Building a superpotential for a power plus a logarithm in four dimensions, one function at a time

In the continuum in four dimensions, H = −∇² + V(r) (ħ = 1, mass ½), with V(r) = r² − 4 ln r. Bound the lowest level E with ℓ = 0 and with ℓ = 2 by factorizing H. Errors are relative to the kinetic energy.

Bounds are rounded outwards (lower ones down, upper ones up). Errors come from the printed numbers, unless stated otherwise.

For ℓ = 0 and any φ(r), let A = d/dr − 3/(2r) + φ. On reduced radial functions H = A†A + L, where L = V + φ′ + 3φ/r − φ², so E ≥ inf L (Barta), as A†A ≥ 0. If the solution of Au = 0 has a finite norm and energy, it gives the upper bound ⟨L⟩. Maximizing inf L is a convex problem. Of 33 candidate terms, each step adds the one that does best and can be rounded and proved in interval arithmetic, with near ties going to the shorter formula. A few of the others, picked by rank, are compared with it, using unrounded and uncertified optima. The tables give each step's bounds, L at a few radii, and the time to round and prove the lower bound. Errors are measured from the middle of the node count's interval.

1. Alone, r leaves an error of 37%. Using r/√(25 + r²) instead would make it 1.1 times as large, and using r/(25 + r²) instead would make it 1.3 times as large. With φ = 0.6r, L = 2.4 + 0.64r² − 4 ln r ≥ 2.12, tightest at r ≈ 1.8. Here u = r^(3/2) exp(−0.3r²).
2. Adding r e^(−r) removes 95% of the error. That gain would be 99% as large with r/(1 + r²), under 1% with e^(−r) and under 1% with a constant. With φ = 0.84r − 1.54r e^(−r), L = 3.36 + 0.2944r² − 4 ln r − 6.16e^(−r) + 1.54r e^(−r) + 2.5872r²e^(−r) − 2.3716r²e^(−2r) ≥ 2.568, tightest at r ≈ 1.2 and 2.3. Here u = r^(3/2) exp(−0.42r² − 1.54e^(−r) − 1.54r e^(−r)).
3. Adding r/√(0.25 + r²) removes 60% of the error. That gain would be 63% as large with r/(0.25 + r²), under 1% with e^(−r) and under 1% with a constant. With φ = r − 0.55r e^(−r) − 0.607r/√(0.25 + r²), L = 4 − 4 ln r − 2.428/√(0.25 + r²) + 1.214r²/√(0.25 + r²) − 0.368449r²/(0.25 + r²) + 0.607r²/(0.25 + r²)^(3/2) − 2.2e^(−r) + 0.55r e^(−r) + 1.1r²e^(−r) − 0.6677r²e^(−r)/√(0.25 + r²) − 0.3025r²e^(−2r) ≥ 2.5821, tightest at r ≈ 1.3 and 2.4.
4. Adding r/√(25 + r²) removes 58% of the error. That gain would be 82% as large with √r. With φ = r − 0.1r e^(−r) − 0.902r/√(0.25 + r²) + 0.436r/√(25 + r²), φ′ = 1 + 0.1(r − 1)e^(−r) − 1.804/(1 + 4r²)^(3/2) + 10.9/(25 + r²)^(3/2) and L ≥ 2.5875, tightest at r ≈ 0.92 and 2.1.
5. Adding r/(1 + r²) removes 54% of the error. That gain would be 86% as large with r e^(−4r²). With φ = 0.99r − 0.13r e^(−r) − 1.04r/√(0.25 + r²) + 0.6605r/√(25 + r²) + 0.1969r/(1 + r²), φ′ = 0.99 + 0.13(r − 1)e^(−r) − 2.08/(1 + 4r²)^(3/2) + 16.5125/(25 + r²)^(3/2) − 0.1969(1 + r)(r − 1)/(1 + r²)² and L ≥ 2.5896, tightest at r ≈ 0.77, 1.6 and 2.6.

A validated node count gives 2.5913643 < E < 2.5913644, with a kinetic energy near 1.28.
step | lower | error | upper | error | L(0.5) | L(1.2) | L(1.7) | L(2.3) | L(3) | time
1 | 2.12 | 37% | 2.667 | 5.9% | 5.33 | 2.59 | 2.13 | 2.45 | 3.77 | 6 ms
2 | 2.568 | 1.8% | 2.59201 | 0.050% | 3.111 | 2.568 | 2.578 | 2.569 | 2.645 | 30 ms
3 | 2.5821 | 0.72% | 2.59154 | 0.014% | 2.841 | 2.5826 | 2.5849 | 2.5828 | 2.5958 | 70 ms
4 | 2.5875 | 0.30% | 2.591405 | 0.0032% | 2.6763 | 2.5893 | 2.5885 | 2.5882 | 2.6013 | 0.1 s
5 | 2.5896 | 0.14% | 2.591386 | 0.0017% | 2.6321 | 2.5905 | 2.5897 | 2.5898 | 2.5912 | 0.2 s

Refitting without one term multiplies the final unrounded error by 14 (r), 2.1 (r e^(−r)), 10 (r/√(0.25 + r²)), 4.7 (r/√(25 + r²)) and 2.2 (r/(1 + r²)). At step 5 the dual optimum (uncertified), the lowest-energy distribution that these terms can't rule out, puts probabilities 0.114, 0.628 and 0.258 at r ≈ 0.762, 1.56 and 2.55. Its ⟨r⟩ ≈ 1.72 and ⟨V⟩ ≈ 1.31 compare with the true 1.73 and 1.31.

For ℓ = 2, L = V + φ′ + 7φ/r − φ².

1. Alone, r leaves an error of 8.1%. Using r/√(25 + r²) instead would make it 1.5 times as large, and using r/(25 + r²) instead would make it 2.1 times as large. With φ = 0.8r, L = 6.4 + 0.36r² − 4 ln r ≥ 4.97, tightest at r ≈ 2.4. Here u = r^(7/2) exp(−0.4r²).
2. Adding r e^(−r) removes 92% of the error. That gain would be 99% as large with r e^(−0.25r²). With φ = 0.87r − 0.968r e^(−r), L = 6.96 + 0.2431r² − 4 ln r − 7.744e^(−r) + 0.968r e^(−r) + 1.68432r²e^(−r) − 0.937024r²e^(−2r) ≥ 5.201, tightest at r ≈ 1.1 and 2.5. Here u = r^(7/2) exp(−0.435r² − 0.968e^(−r) − 0.968r e^(−r)).
3. Adding r e^(−0.04r²) removes 88% of the error. That gain would be 98% as large with r/(25 + r²). With φ = 0.9619r − 0.85r e^(−r) − 0.1257r e^(−0.04r²), L = 7.6952 + 0.07474839r² − 4 ln r − 1.0056e^(−0.04r²) + 0.25187766r²e^(−0.04r²) − 0.01580049r²e^(−0.08r²) − 6.8e^(−r) + 0.85r e^(−r) + 1.63523r²e^(−r) − 0.21369r²e^(−r(1 + 0.04r)) − 0.7225r²e^(−2r) ≥ 5.2194, tightest at r ≈ 1.6 and 2.6.

A validated node count gives 5.22199759 < E < 5.22199760, with a kinetic energy near 3.13.
step | lower | error | upper | error | L(1) | L(1.7) | L(2.2) | L(2.7) | L(4) | time
1 | 4.97 | 8.1% | 5.242 | 0.64% | 6.76 | 5.32 | 4.99 | 5.05 | 6.61 | 6 ms
2 | 5.201 | 0.67% | 5.22230 | 0.0097% | 5.203 | 5.225 | 5.208 | 5.209 | 5.722 | 30 ms
3 | 5.2194 | 0.083% | 5.2220060 | 0.00027% | 5.2706 | 5.2200 | 5.2205 | 5.2197 | 5.2505 | 70 ms

At step 3 the dual optimum (uncertified), the lowest-energy distribution that these terms can't rule out, puts probabilities 0.3806, 0.6178 and 0.0016 at r ≈ 1.571, 2.583 and 6.666. Its ⟨r⟩ ≈ 2.20 and ⟨V⟩ ≈ 2.09 compare with the true 2.20 and 2.09.

These factorizations alone put the excitation energy between 2.6280 and 2.6325.